Bounding an observable with 2-RDM conditions: 6 electrons in 6 orbitals of germene with its C–Ge bond stretched to 3.25 Å

Germene (CH₄Ge, SMILES C=[GeH2]), with its C–Ge bond stretched from 1.80 to 3.25 Å. Bond lengths in Å: Ge–H5 1.50. We keep 6 electrons in 6 delocalized RHF/def2-SVP orbitals, named by their main parts, and freeze the other 36. Filled in the mean field: 1 = σ(Ge–H5) + sp(Ge), 2 = sp(C), 3 = σ(Ge–H5) + sp(C) − sp(Ge). Empty: 4 = p(Ge), 5 = p(C), 6 = σ*(Ge–H5).

H = Σ h_pq E_pq + ½ Σ (pq|rs)(E_pq E_rs − δ_qr E_ps), where E_pq = a_p†a_q + b_p†b_q, and a and b annihilate up and down electrons. Our bounds are for this finite model, defined by these rounded integrals, with h_pq = h_qp, (pq|rs) = (qp|rs) = (rs|pq) and all others zero. Repulsion integrals under 15 were replaced by their mean field. All energies are in millihartree.
h11 = −2031, h22 = −1778, h33 = −1688, h44 = −1555, h55 = −1526, h66 = −1358, h12 = 13, h13 = 1, h16 = −13, h23 = 18, h24 = −2, h25 = 41, h26 = −29, h34 = 57, h35 = 37, h36 = 61, h45 = 5, h56 = −11
(11|11) = 494, (11|22) = 197, (11|33) = 316, (11|44) = 325, (11|55) = 153, (11|66) = 442, (22|22) = 508, (22|33) = 271, (22|44) = 213, (22|55) = 470, (22|66) = 195, (33|33) = 340, (33|44) = 304, (33|55) = 233, (33|66) = 312, (44|44) = 357, (44|55) = 176, (44|66) = 310, (55|55) = 594, (55|66) = 154, (66|66) = 437
(12|12) = 23, (13|13) = 60, (14|14) = 40, (16|16) = 83, (23|23) = 71, (25|25) = 53, (34|34) = 36, (35|35) = 16, (36|36) = 53, (46|46) = 20
(11|12) = −55, (11|13) = 49, (11|16) = −22, (11|23) = −65, (11|24) = 17, (11|26) = 24, (11|35) = −28, (11|36) = −69, (11|45) = 16, (11|56) = 23, (22|12) = 42, (22|23) = 111, (22|24) = −32, (22|25) = −21, (22|34) = −40, (22|35) = 18, (22|36) = 17, (22|45) = −19, (22|56) = −17, (33|13) = −30, (33|23) = −29, (33|35) = −17, (44|13) = −28, (44|16) = 37, (44|23) = −42, (44|24) = 17, (44|35) = −20, (44|45) = 16, (55|12) = 41, (55|23) = 117, (55|24) = −38, (55|25) = −26, (55|34) = −35, (55|35) = 33, (55|36) = 17, (55|45) = −33, (55|56) = −28, (66|12) = −47, (66|13) = 45, (66|16) = −44, (66|23) = −63, (66|24) = 16, (66|26) = 21, (66|35) = −26, (66|36) = −55, (66|45) = 15, (66|56) = 20
(12|13) = −29, (12|16) = 19, (12|23) = 19, (12|36) = 24, (13|16) = −43, (13|26) = 19, (13|36) = −35, (14|34) = −25, (14|46) = 21, (16|26) = −21, (16|36) = 32, (23|24) = −22, (23|35) = 21, (25|35) = 19, (26|36) = −23

We want two-sided bounds on A = S1·S3, the spin correlation of orbitals 1 and 3, in the lowest singlet. Which conditions matter for it? The variational 2-RDM (two-electron reduced density matrix) lower bound, or bootstrap, is a semidefinite program. Its unknowns are the one- and two-body moments (expectation values), and it minimizes ⟨H⟩ under conditions that the true state meets. The moments that it finds, the minimizer, need not be those of any state. They can be taken real, and averaged over spin rotations. We start with the sum rules ⟨N⟩ = 6, ⟨E_pq N⟩ = 6⟨E_pq⟩ and ⟨S²⟩ = 0, and with ⟨O†O⟩ ≥ 0 for every O that removes two electrons (the P condition), adds two (Q) or moves one (G). To bound A, we minimize ⟨A⟩ or ⟨−A⟩ instead, with the ceiling ⟨H⟩ ≤ −6856.12, which is just above the energy of multireference CISD (up to two electrons moved from 222000 or 202020). We build several such CI states with the help of the exact eigenvector, and pick one with a small error. At each step we try further conditions, going on to larger ones, up to a limit, if none gains much. We shortlist them by their results, and from that list keep the cheapest that narrows the range at least three quarters as much as the best. Tables also give the gain in the energy bound.

For orbital 1, say, α1 = a1†a1, β1 = b1†b1, α1′ = 1 − α1, n1 = E11, m1 = 2 − n1, S1 is its spin, and z1, s1 and d1 project on zero, single and double occupation. A configuration lists the number of electrons in each orbital. We compare with a trial state, here the lowest singlet eigenvector, at −6856.760. Its main configurations, with their weights rounded down, are 222000 92.3%, 202020 2.2%, 211020 1.3%, 220200 1.3%, 121200 0.49%, 022002 0.31%. Numbers are computed in floating point unless they are called proved. Proved bounds are rounded outwards. Unproved energies and gains can be off by 1 in their last digit, as we round them so that they add up. Working uses the printed numbers, an expectation value given without working uses the unrounded moments, and a 0 may be a small number rounded.

The trial state has ⟨A⟩ = −0.0056. Adding λA to H, made Hermitian, would change its energy by λ⟨A⟩ − ½χλ² to second order, with χ = 0.0127 per hartree. So actual states with a small extra energy g can shift ⟨A⟩ by about √(2χg). P, Q and G bound the energy by −6865.405, which is g = 9.285 below the ceiling, and that suggests a range of ±0.0154. Diagonalizing H + λA for all λ shows that actual singlet states within that g shift it by −0.0269 and +0.0086 at most.

Step 1. The range is −0.0519 to 0.0165, a width of 0.0684. We always look at the end that is further from the trial state's value. Here that is the lower end, the minimizer of ⟨A⟩. We show a few of the moments, rounded, in units of 10⁻⁴. We mostly pick ones that differ a lot from the trial state's, or that A or a test below depends on.
moment | meaning | trial state | minimizer
d6 | σ*(Ge–H5) doubly occupied | 103 | 254
m3 | holes in orbital 3 | 670 | 3602
n4 | electrons in p(Ge) | 471 | 3118
S1·S3 | spin correlation of orbital 1 and orbital 3 | −56 | −519
S2·S6 | spin correlation of sp(C) and σ*(Ge–H5) | −1 | −43
E31 | an electron from orbital 1 to orbital 3 | 57 | −150
E32 | an electron from sp(C) to orbital 3 | −274 | −689
Against the trial state, the minimizer changes the terms of H that move no electrons by +100.90. Among the others, it saves most on moving an electron from sp(C) to orbital 3 (−30.76).
With K = n4 + n5 + n6 electrons excited, ⟨K(K − 1)⟩/⟨K⟩ would be 1 for double excitations alone. It is 1.07 in the trial state and 1.44 in the minimizer, whose excitations come in larger bunches.

In the first two steps we search separately for broken equations ⟨[H, E_pq]⟩ = 0, and may reserve a numbered test for one of them, even if other kinds of test promise more. To find the other numbered tests, we scan thousands of simple inequalities at the minimizer, and pick a few that it breaks, favouring short ones with a large estimated gain.

(1) An eigenstate's energy doesn't change to first order when orbital 1 is rotated into orbital 3, so ⟨[H, E31]⟩ = 0. We write out the commutator's largest terms, with the moments as plain numbers, and add the others last.
⟨[H, E31]⟩ = ⟨158 S1·S3 + 32 E61² − 15.5 m3n4 − 41 E32n5 + 112 E63E31 + 289 E31 − 32 E63² + …⟩ = 158(−0.0519) + 32(−0.1898) − 15.5(0.3609) − 41(−0.1221) + 112(0.0391) + 289(−0.015) − 32(−0.1351) + 2.62 ≈ −7.87, which is impossible.

(2) The spin of σ*(Ge–H5) can't pair fully with sp(C), orbital 3 and p(C) at once. They have spin j ≤ 3/2, and its product with a spin ½ is at least −(j + 1)/2. So S6·(S2 + S3 + S5) ≥ −(5/4) s6.
⟨(5/4) s6 + S2·S6 + S3·S6 + S5·S6⟩ = (5/4)(50) + (−43) + (−34) + (−41) = −55.5, which is impossible. The trial state gives 2.

(3) The spin of orbital 3 can couple to orbital 1 only while that holds one electron, and S1·S3 is −¾ in a singlet and ¼ in a triplet. So S1·S3 ≥ −¾ s1.
⟨¾ s1 + S1·S3⟩ = ¾(457) + (−519) ≈ −176, which is impossible. The trial state gives 7.8.

Erdahl's T1 condition is ⟨O†O + OO†⟩ ≥ 0 for any sum O of products of three annihilators. The three-body terms cancel. T2 is like T1, but for products of a creator followed by two annihilators. Three sets in braces give the orbitals for each of O's three factors. Doublet or quartet limits O to that spin. We can ask that a few orbitals have a positive reduced density matrix, with only the electron numbers and spins that the other orbitals can complete. Its higher moments are new unknowns, shared with any other condition on those orbitals. The Brillouin conditions are ⟨[H, E_pq]⟩ = 0, which holds in any eigenstate.
A condition's cost is its number of Lagrange multipliers: one for an equation or inequality, and r(r + 1)/2 for each spin block with r rows, which makes 2034 for P, Q and G.
To search for good orbitals for a type of condition, we estimate the gains of many choices for the end that we look at, solve with up to three of the most promising, and list the best for that end. Other candidates may just take the orbitals of a numbered test. In all we solve with 14 conditions, and list 8.
condition | cost | energy gain | least ⟨A⟩ | greatest ⟨A⟩ | width
(3) alone | 1 | 0.135 | −0.0461 | 0.0165 | 0.0626
(1) alone | 1 | 0.000 | −0.0511 | 0.0164 | 0.0675
(2) alone | 1 | 0.115 | −0.0514 | 0.0165 | 0.0679
density matrix of {1,3} | 15 | 0.135 | −0.0460 | 0.0129 | 0.0589
Brillouin conditions | 15 | 0.000 | −0.0507 | 0.0163 | 0.0670
quartet T2 on {1}†{1,4,5}{2,3,4,5} | 45 | 0.269 | −0.0438 | 0.0161 | 0.0599
T2 on {1,2}†{1}{2,3,4} | 99 | 0.191 | −0.0442 | 0.0151 | 0.0593
doublet T1 on {1,3}{1,3,6}{1,4,6} | 136 | 0.690 | −0.0464 | 0.0127 | 0.0591
The Brillouin conditions close 0% of the energy gap, and 2% of the range. We keep the density matrix of {1,3}.

Step 2. We look at the lower end, the minimizer of ⟨A⟩.
moment | meaning | trial state | minimizer
m3 | holes in orbital 3 | 670 | 3407
n4 | electrons in p(Ge) | 471 | 2968
m1n6 | holes in orbital 1 times electrons in σ*(Ge–H5) | 204 | 767
S1·S3 | spin correlation of orbital 1 and orbital 3 | −56 | −460
E32 | an electron from sp(C) to orbital 3 | −274 | −723
⟨K(K − 1)⟩/⟨K⟩ is 1.47, against 1.07 in the trial state.

(4) This tests the amplitude for moving an electron from sp(C) to orbital 3 with the T2 operators u = b1†a1a3 and v = b1†a1a2, writing (u,v) for ⟨u†v + vu†⟩.
(u,u) = ⟨α1β1′α3 + α1′β1α3′⟩ = ⟨β1′ − α1′β1′ + α1′α3′ − β1′α3′⟩ = 418 − 111 + 51 − 358 = 0
(v,v) = ⟨α1β1′α2 + α1′β1α2′⟩ = ⟨β1′ − α1′β1′ + α1′α2′ − β1′α2′⟩ = 418 − 111 + 235 − 239 = 303
(u,v) = ⟨−a3†a2α1′ + a3†a2β1′⟩ = −64 + (−32) = −96
For O = 5u + v, (O,O) = 25(0) + 303 + 10(−96) = −657, which is impossible. The trial state gives 254.

(5) X = α1′ + α3′ − β6 takes integer values, so X(X − 1) ≥ 0.
⟨½X(X − 1)⟩ = ⟨β6 + α1′α3′ − α1′β6 − α3′β6⟩ = 263 + 51 − 204 − 167 = −57, which is impossible. The trial state gives 9.2.

Braces limit O to some orbitals.
We solve with 13 conditions, and list 7.
condition | cost | energy gain | least ⟨A⟩ | greatest ⟨A⟩ | width
(5) alone | 1 | 0.000 | −0.0452 | 0.0129 | 0.0581
(4) alone | 1 | 0.000 | −0.0451 | 0.0129 | 0.0580
Brillouin conditions | 15 | 0.005 | −0.0448 | 0.0127 | 0.0575
quartet T1 on {1,2,3,4,5} | 55 | 0.709 | −0.0409 | 0.0114 | 0.0523
density matrix of {1,3,6} | 105 | 1.192 | −0.0403 | 0.0098 | 0.0501
density matrices of {1,3,6} and {1,4,6} | 210 | 1.804 | −0.0381 | 0.0088 | 0.0469
T2 on {1,3,4,5,6}†{2,5}{2,5} | 225 | 0.131 | −0.0448 | 0.0126 | 0.0574
We keep the density matrices of {1,3,6} and {1,4,6}.

Step 3. We look at the lower end, the minimizer of ⟨A⟩.
moment | meaning | trial state | minimizer
m3 | holes in orbital 3 | 670 | 3023
n4 | electrons in p(Ge) | 471 | 2634
z1 | orbital 1 empty | 54 | 111
S1·S3 | spin correlation of orbital 1 and orbital 3 | −56 | −381
E32 | an electron from sp(C) to orbital 3 | −274 | −675
⟨K(K − 1)⟩/⟨K⟩ is 1.46, against 1.07 in the trial state.

(6) This tests the amplitude for moving an electron from sp(C) to orbital 3 with the T2 operators u = b1†a1a3, v = b1†a1a2 and w = b1†a2a5.
(u,u) = ⟨α1β1′α3 + α1′β1α3′⟩ = ⟨β1′ − α1′β1′ + α1′α3′ − β1′α3′⟩ = 367 − 111 + 41 − 295 = 2
(v,v) = ⟨α1β1′α2 + α1′β1α2′⟩ = ⟨β1′ − α1′β1′ + α1′α2′ − β1′α2′⟩ = 367 − 111 + 193 − 201 = 248
(w,w) = ⟨β1′α2α5 + β1α2′α5′⟩ = ⟨α2′ − β1′α2′ + β1′α5 − α2′α5⟩ = 1110 − 201 + 210 − 650 = 469
(u,v) = ⟨−a3†a2α1′ + a3†a2β1′⟩ = −44 + (−35) = −79
(u,w) = ⟨a2†a5†a3a1⟩ = 95
(v,w) = ⟨−a5†a1β1′ + a5†a1α2′⟩ = −2 + (−75) = −77
For O = 9u + 2v − w, (O,O) = 81(2) + 4(248) + 469 + 36(−79) − 18(95) − 4(−77) = −2623, which is impossible. The trial state gives 909.

T2′ extends T2 by letting each of its two squares add its own single annihilators, on any of the same orbitals, to O. The stability condition is ⟨[O†, [H, O]]⟩ ≥ 0 for every combination O of the E_pq, which keeps N and S and so can't lower the energy.
We solve with 18 conditions, and list 9.
condition | cost | energy gain | least ⟨A⟩ | greatest ⟨A⟩ | width
(6) with any coefficients | 6 | 0.022 | −0.0372 | 0.0088 | 0.0460
Brillouin conditions | 15 | 0.076 | −0.0367 | 0.0082 | 0.0449
quartet T2 on {2,3,4,5}†{2,5}{4,5} | 78 | 0.741 | −0.0350 | 0.0085 | 0.0435
quartet T1 | 210 | 1.229 | −0.0326 | 0.0073 | 0.0399
T1 on {2,3,4,5} | 220 | 2.009 | −0.0304 | 0.0058 | 0.0362
T2 on {2,3}†{2,3}{3,4,5} | 308 | 0.734 | −0.0361 | 0.0078 | 0.0439
T2′ on {2,3,5} | 606 | 0.756 | −0.0369 | 0.0080 | 0.0449
stability condition | 666 | 0.000 | −0.0381 | 0.0088 | 0.0469
T2 on {2,4,5}†{2,5}{3,4,5} | 681 | 1.140 | −0.0341 | 0.0079 | 0.0420
We keep T1 on {2,3,4,5}.

Step 4. We look at the lower end, the minimizer of ⟨A⟩.
moment | meaning | trial state | minimizer
m3 | holes in orbital 3 | 670 | 2021
n4 | electrons in p(Ge) | 471 | 1781
m3n6 | holes in orbital 3 times electrons in σ*(Ge–H5) | 191 | 452
S1·S3 | spin correlation of orbital 1 and orbital 3 | −56 | −304
E32 | an electron from sp(C) to orbital 3 | −274 | −561
⟨K(K − 1)⟩/⟨K⟩ is 1.44, against 1.07 in the trial state.

(7) This tests the amplitude for moving an electron from p(C) to σ*(Ge–H5) with the T1 operators u = a1a3a6, v = a1a3a5 and w = a2a5a6.
(u,u) = ⟨α1α3α6 + α1′α3′α6′⟩ = ⟨α6 + α1′α3′ − α1′α6 − α3′α6⟩ = 195 + 35 − 109 − 115 = 6
(v,v) = ⟨α1α3α5 + α1′α3′α5′⟩ = ⟨α5 + α1′α3′ − α1′α5 − α3′α5⟩ = 1008 + 35 − 172 − 568 = 303
(w,w) = ⟨α2α5α6 + α2′α5′α6′⟩ = ⟨α2′ − α2′α5 − α2′α6 + α5α6⟩ = 780 − 493 − 111 + 66 = 242
(u,v) = ⟨a6†a5 − a6†a5α1′ − a6†a5α3′⟩ = −8 − 33 − 38 = −79
(u,w) = ⟨a2†a5†a3a1⟩ = 65
(v,w) = ⟨−a2†a6†a3a1⟩ = 8
For O = 6u + v − w, (O,O) = 36(6) + 303 + 242 + 12(−79) − 12(65) − 2(8) = −983, which is impossible. The trial state gives 619.

We solve with 21 conditions, and list 10.
condition | cost | energy gain | least ⟨A⟩ | greatest ⟨A⟩ | width
(7) alone | 1 | 0.011 | −0.0300 | 0.0058 | 0.0358
(7) with any coefficients | 6 | 0.012 | −0.0300 | 0.0058 | 0.0358
Brillouin conditions | 15 | 0.102 | −0.0290 | 0.0054 | 0.0344
density matrix of {1,2,3} | 105 | 0.164 | −0.0290 | 0.0053 | 0.0343
density matrices of {1,2,3}, {1,3,5}, {2,4,5} and {4,5,6} | 420 | 0.386 | −0.0285 | 0.0048 | 0.0333
quartet T2 on {1,2,3,4,5}†{2,4,5}{3,4,5} | 465 | 0.996 | −0.0246 | 0.0046 | 0.0292
T2 on {1,3}†{1,2,5}{2,3,5} | 484 | 0.222 | −0.0286 | 0.0055 | 0.0341
T1 on {1,2,3,4,5} | 875 | 1.350 | −0.0230 | 0.0036 | 0.0266
T1 on {1,3}{1,2,4,5}{2,3,4,5,6} | 1264 | 1.709 | −0.0228 | 0.0027 | 0.0255
quartet T2 on {1,2,3,4,6}†{1,3,5,6}{2,3,5,6} | 1275 | 1.860 | −0.0222 | 0.0034 | 0.0256
We keep T1 on {1,2,3,4,5}.

Step 5. We look at the lower end, the minimizer of ⟨A⟩.
moment | meaning | trial state | minimizer
m3 | holes in orbital 3 | 670 | 1636
n4 | electrons in p(Ge) | 471 | 1393
m3n6 | holes in orbital 3 times electrons in σ*(Ge–H5) | 191 | 393
S1·S3 | spin correlation of orbital 1 and orbital 3 | −56 | −230
E32 | an electron from sp(C) to orbital 3 | −274 | −460
⟨K(K − 1)⟩/⟨K⟩ is 1.29, against 1.07 in the trial state.

(8) This tests the amplitude for moving an electron from p(C) to σ*(Ge–H5) with the T1 operators u = a1a3a6, v = a1a2a5 and w = a1a3a5.
(u,u) = ⟨α1α3α6 + α1′α3′α6′⟩ = ⟨α6 + α1′α3′ − α1′α6 − α3′α6⟩ = 177 + 24 − 96 − 100 = 5
(v,v) = ⟨α1α2α5 + α1′α2′α5′⟩ = ⟨α5 + α1′α2′ − α1′α5 − α2′α5⟩ = 822 + 77 − 80 − 446 = 373
(w,w) = ⟨α1α3α5 + α1′α3′α5′⟩ = ⟨α5 + α1′α3′ − α1′α5 − α3′α5⟩ = 822 + 24 − 80 − 426 = 340
(u,v) = ⟨a3†a6†a5a2⟩ = −28
(u,w) = ⟨a6†a5 − a6†a5α1′ − a6†a5α3′⟩ = −11 − 17 − 23 = −51
(v,w) = ⟨−a3†a2α1′ + a3†a2α5⟩ = −15 + (−180) = −195
For O = 5u + v + w, (O,O) = 25(5) + 373 + 340 + 10(−28) + 10(−51) + 2(−195) = −342, which is impossible. The trial state gives 290.

A triangle inequality says that the probabilities of an occupation pattern on three spin orbitals and of its opposite have a nonnegative sum.
We solve with 23 conditions, and list 10. From a long list like this one we also drop some at random, but never the best of all for that end.
condition | cost | energy gain | least ⟨A⟩ | greatest ⟨A⟩ | width
(8) alone | 1 | 0.008 | −0.0229 | 0.0036 | 0.0265
(8) with any coefficients | 6 | 0.008 | −0.0229 | 0.0036 | 0.0265
Brillouin conditions | 15 | 0.051 | −0.0224 | 0.0031 | 0.0255
quartet T1 | 210 | 0.315 | −0.0221 | 0.0034 | 0.0255
all triangle inequalities | 440 | 0.002 | −0.0230 | 0.0036 | 0.0266
T1 on {1,6}{1,2,3,4}{2,3,4,6} | 573 | 0.889 | −0.0206 | 0.0017 | 0.0223
T1 on {1,2,3,4,6} | 875 | 1.218 | −0.0197 | 0.0015 | 0.0212
density matrices of {1,2,3,6} and {2,3,5,6} | 1720 | 2.476 | −0.0145 | −0.0004 | 0.0141
quartet T2 on {1,2,3,4,5,6}†{1,3,5,6}{2,3,5,6} | 1830 | 1.661 | −0.0171 | 0.0014 | 0.0185
T1 on {1,2,3}{2,3,4,5}{1,3,4,5,6} | 1901 | 1.376 | −0.0183 | 0.0015 | 0.0198
We keep the density matrices of {1,2,3,6} and {2,3,5,6}.

For comparison, we add whole conditions to P, Q and G in place of ours.
condition | cost | energy gap | width | width with the Brillouin conditions too
all of T1 | 2695 | 1.194 | 0.0189 | 0.0187
all of T2′ | 30201 | 0.216 | 0.0102 | 0.0097

For the conditions that we kept, the Lagrange multipliers write A and −A as constants plus terms with nonnegative expectation values (sum-of-squares certificates, too long to print). Rounding them and the trial state, checking in exact arithmetic and rounding the result outwards proves −0.0146 ≤ ⟨A⟩ ≤ −0.0003.